Ten spin-polarized electrons on Haldane's sphere at 2l = 19 with Coulomb repulsion

N = 10 spin-polarized electrons share the 20 orbitals of one Landau level on a sphere, a finite shell with l = 19/2. That is one flux quantum above the value 2l = 2 N − 2 of the composite-fermion liquid ν = 1/2 state. With n_m the number of pairs of angular momentum 2l − m (m odd), and Haldane's pseudopotentials V_m as coefficients,
H = 0.4708 n₁ + 0.3022 n₃ + 0.2449 n₅ + 0.2148 n₇ + 0.1964 n₉ + 0.1843 n₁₁ + 0.1761 n₁₃ + 0.1708 n₁₅ + 0.1677 n₁₇ + 0.1664 n₁₉.
These are the rounded values for 1/r (in units of e²/εℓ) in the n = 0 Landau level, with r the chord in magnetic lengths ℓ and radius √(19/2). There is no neutralizing background. Bound the ground-state energy E.

Bounds are rounded outwards (lower ones down, upper ones up), and the certificate's constant down. Gaps come from the printed numbers.

The 10 numbers n_m ≥ 0 sum to 45. Spread evenly over the pair states they give 12.305, the mean energy of all 184,756 states. The occupations 10000111111000001110 of the L_z orbitals give E ≤ 11.692. An unrestricted determinant (0.3 s) gives E ≤ 11.619. The best vector in 5,448 occupation states (0.4 s) gives E ≤ 11.402. Gaps to the best upper bound are given as shares of the 0.903 gained below that mean.

Minimizing ⟨H⟩ over mean n_m, under conditions that every state obeys, bounds E from below. The rank-k density multipole has the square G_k = 10 + 2 Σ R_k(m) n_m ≥ 0, where the 6j symbol in R_k(m) = 20(−1)^m{19/2 19/2 19−m; 19/2 19/2 k} makes it a polynomial in x = (19 − m)(20 − m)/199.5 − 1: R₁ = x, R₂ = (399 x² + 2 x − 133)/264.
With G₁ alone, the minimum 10.201 has n₅ = 160/9 and n₇ = 245/9, where R₁ ≈ 0.053, −0.218 and G₁ = 0. Dually, with rounded multipliers, every V_m ≥ 0.2390 + 0.1112 R₁, and Σ R_k n_m ≥ −5, so E ≥ 45·0.2390 − 5·0.1112 ≥ 10.199.
With G₁ and G₂ alone, the minimum 10.842 has n₃ ≈ 10.88, n₅ = 741/31 and n₁₉ ≈ 10.21, where R₂ ≈ −0.301, −0.499, 1.000 and G₁ = G₂ = 0. Dually, again with rounded multipliers, every V_m ≥ 0.2635 + 0.1505 R₁ + 0.0533 R₂, so E ≥ 45·0.2635 − 5·0.2038 ≥ 10.838.
With G₁, …, G₃ alone, the minimum 11.050 has n₃ ≈ 21.84, n₅ ≈ 3.49, n₁₁ ≈ 15.99 and n₁₃ ≈ 3.68, where R₃ ≈ −0.439, −0.093, 0.316, −0.036 and G₁ = G₂ = G₃ = 0.
With G₁, …, G₄ alone, the minimum 11.088 has n₁ ≈ 0.327, n₃ ≈ 22.23, n₉ ≈ 10.81, n₁₁ ≈ 8.78 and n₁₉ ≈ 2.85, where R₄ ≈ −0.403, −0.084, −0.189, −0.433, 1.000 and G₁ = G₂ = G₃ = G₄ = 0.
Each row gives the bound, and the multipole that its minimum violates most, both from unrounded n_m.
conditions | E ≥ | gap | worst multipole | time
G_k, k ≤ 1 | 10.201 | 133% | G₂ = −31 | <1 ms
G_k, k ≤ 2 | 10.842 | 62% | G₁₁ = −26 | <1 ms
G_k, k ≤ 3 | 11.050 | 39% | G₁₀ = −9.5 | <1 ms
G_k, k ≤ 4 | 11.088 | 35% | G₉ = −6.5 | <1 ms
G_k, k ≤ 5 | 11.088 | 35% | G₉ = −6.5 | <1 ms
G_k, k ≤ 6 | 11.088 | 35% | G₉ = −6.5 | <1 ms
G_k, k ≤ 8 | 11.088 | 35% | G₉ = −6.5 | 1 ms
G_k, k ≤ 10 | 11.114 | 32% | G₁₁ = −3.7 | 2 ms
G_k, k ≤ 12 | 11.135 | 30% | all ≥ 0 | 2 ms
Onsager's choice, subtracting the potential's own multipole expansion, gives 9.750 (gap 183%).

A rounded certificate for the full linear program subtracts
0.107 G₁ + 0.061 G₂ + 0.024 G₃ + 0.003 G₄ + 0.006 G₉ + 0.009 G₁₀ + 0.008 G₁₁
from H, leaving the constant −2.18000 and pair energies ≥ 0.29570. So E ≥ 45·0.29570 − 2.18000 ≥ 11.126. The best trial state's excess of 0.276 over that sits, by unrounded values, in G₃ (25%), G₂ (24%), G₁₁ (9%), G₁₀ (9%), G₁ (8%) and G₄ (8%), with the other 17% in smaller terms. The unrounded certificate, which isn't printed, proves the stronger 11.135.

For cubic O, O†O + OO† has no three-body part, so it constrains the n_m too. Its positivity for O = a†a†a† (T1: 24 blocks up to 3×3, 30 ms) gives 11.289 (gap 13%). Adding O = a†a†a (T2: 28 blocks up to 10×10, 70 ms) gives 11.334 (gap 7.5%). In all, 11.334 ≤ E ≤ 11.402, with the lower bound from the run with T2, whose own certificate isn't printed.

The mean n_m at each optimum, and the structure factor from all the unrounded n_m (uncertified):
m | x | spread evenly | linear program | + T1, T2 | best trial
1 | 0.71 | 8.76 | 1.22 | 3.26 | 3.85
3 | 0.36 | 7.82 | 17.80 | 13.57 | 12.40
5 | 0.05 | 6.87 | 6.71 | 6.63 | 6.79
7 | −0.22 | 5.92 | 0 | 3.89 | 4.90
9 | −0.45 | 4.97 | 4.30 | 5.10 | 5.33
11 | −0.64 | 4.03 | 8.08 | 5.59 | 4.79
13 | −0.79 | 3.08 | 5.94 | 3.86 | 3.40
15 | −0.90 | 2.13 | 0.35 | 2.13 | 2.16
17 | −0.97 | 1.18 | 0.61 | 0.84 | 1.16
19 | −1.00 | 0.24 | 0 | 0.13 | 0.24
G_k/10 for k = 1, …, 12, linear program: 0, 0, 0, 0, 2.74, 1.77, 0.48, 0.67, 0, 0, 0, 0.09.
+ T1, T2: 0.00, 0.09, 0.25, 0.51, 1.70, 1.34, 0.76, 0.48, 0.29, 0.18, 0.26, 0.39.
Best trial: 0.02, 0.11, 0.29, 0.69, 1.37, 1.27, 0.76, 0.49, 0.33, 0.27, 0.31, 0.42.

Adding ⟨H⟩ ≤ 11.402 and extremizing each quantity proves that every ground state has 3.25 ≤ ⟨n₁⟩ ≤ 4.26, 10.82 ≤ ⟨n₃⟩ ≤ 13.82, 6.08 ≤ ⟨G₅⟩ ≤ 19.70 and G₁ ≤ 0.728. As L(L + 1) = 99.75 G₁, its angular momentum is L ≤ 8, out of a possible 50.